The magnetization curve of the spin-(1, 2) Heisenberg chain with single-ion anisotropy

Each cell n ∈ ℤ has spins aₙ and bₙ of lengths 1 and 2 (ħ = 1), and

H = H₀ − h Sᶻ_total, with H₀ = Σₙ [aₙ·bₙ + bₙ·aₙ₊₁ − 0.25 [(aᶻₙ)² + (bᶻₙ)²]].

Bound M, the ground state's Sᶻ per cell, for h ≥ 0.

Bounds on energies, M and h are rounded outwards (lower ones down, upper ones up). Widths come from the printed bounds.

Let e(h) be the ground-state energy per cell. At h = 2.5, the translates of

K = 0.75 a₁·b₁ + 0.25 a₂·b₂ + b₁·a₂ − 0.1 (aᶻ₁)² − 0.15 (aᶻ₂)² − 0.15 (bᶻ₁)² − 0.1 (bᶻ₂)² − 1.35 aᶻ₁ − 1.15 aᶻ₂ − 2.65 bᶻ₁ + 0.15 bᶻ₂

add up to H. The lowest sectors of K begin at −8.455 for total Sᶻ = −1 (34 states), −8.509 for 0 (37), −8.376 for 1 (34), −8.531 for 2 (27) and −8.480 for 3 (18). So e(2.5) ≥ −8.531.

Below, L ≤ e comes in the same way from clusters of up to six spins, with optimized weights. These are separate certificates, which are not printed, and L(2.5) = −8.4811 improves on the bound from K. A matrix-product state with ⟨H₀⟩ ≤ ε and magnetization m (both rounded safely) gives e ≤ U = ε − hm, rounded up. Reversing all spins shows that M ≥ 0 for h > 0. A ground state at h is a trial state at h′, so (h′ − h)M ≤ U(h) − L(h′), and the best h′ on each side gives the last column. A cluster certificate proves M = 3 for h > 5.593.

h | ε | m | U | L | proved M
0 | −5.9713 | 1 | −5.9713 | −5.983 | within ±1.01
0.5 | −5.9713 | 1 | −6.4713 | −6.4797 | 0.976 to 1.005
1 | −5.9713 | 1 | −6.9713 | −6.9796 | 0.988 to 1.007
1.5 | −5.9713 | 1 | −7.4713 | −7.4797 | 0.992 to 1.010
2 | −5.9713 | 1 | −7.9713 | −7.9798 | 0.994 to 1.016
2.5 | −5.9713 | 1 | −8.4713 | −8.4811 | 0.995 to 1.032
3 | −5.9713 | 1 | −8.9713 | −8.987 | 0.99 to 1.25
3.5 | −4.7009 | 1.385 | −9.5484 | −9.592 | 1.12 to 1.68
4 | −3.2751 | 1.7659 | −10.3387 | −10.387 | 1.49 to 2.03
4.5 | −1.8067 | 2.1116 | −11.3089 | −11.353 | 1.84 to 2.36
5 | −0.2013 | 2.4496 | −12.4493 | −12.485 | 2.19 to 2.67
5.5 | 1.7431 | 2.8189 | −13.7608 | −13.781 | 2.55 to 2.98
6 | 2.75 | 3 | −15.25 | −15.25 | 3

The trial energy −5.9713 − h exceeds L(0) by at most 0.0117 and L(3) by at most 0.0157, so 1 − 0.0117/h ≤ M ≤ 1 + 0.0157/(3 − h) in between. For 0.75 ≤ h ≤ 2.25, this keeps M within 0.984 to 1.021, where 1 is 1/3 of saturation. The trial state at h = 0 has, averaged over n, ⟨aᶻₙ⟩ = −0.847, ⟨bᶻₙ⟩ = 1.847, ⟨aₙ·bₙ⟩ = −2.430, ⟨bₙ·aₙ₊₁⟩ = −2.430, ⟨(aᶻₙ)²⟩ = 0.872 and ⟨(bᶻₙ)²⟩ = 3.576.

At h = 1.5, the rows 0 and 2.5 give (−5.983 + 7.4713)/1.5 ≤ M ≤ (−7.4713 + 8.4811)/1. That interval depends on the cluster (a run of sites in the order a₁, b₁, a₂, …) as follows.

best of up to three clusters of each length, by the sum of both L | L(0) | L(2.5) | M(1.5) | width, as a part of saturation | time
b₁a₂b₂ | −6.126 | −8.968 | 0.89 to 1.50 | 20% | 0.07 s
a₁…b₂ | −6.041 | −8.531 | 0.95 to 1.06 | 3.7% | 0.4 s
b₁…b₃ | −5.984 | −8.498 | 0.991 to 1.027 | 1.2% | 0.6 s
first table (up to 6 spins) | −5.983 | −8.4811 | 0.992 to 1.010 | 0.60% | 3 s

The rounded table can't prove an exactly flat plateau, but it limits how wide one can be. A state of magnetization M has ⟨H₀⟩ ≥ L + hM for every row of the first table. To be a ground state it must lie at or below every trial energy, which is possible only between the fields listed here for chosen values of M.

M | ⟨H₀⟩ ≥ | lowest h | highest h
0 | −5.983 | 0 | (−5.9713 + 5.983)/1 ≤ 0.02
1 | −5.9796 | 0 | (−4.7009 + 5.9796)/(1.385 − 1) ≤ 3.33
2 | −2.353 | (−2.353 + 3.2751)/(2 − 1.7659) ≥ 3.93 | (−0.2013 + 2.353)/(2.4496 − 2) ≤ 4.79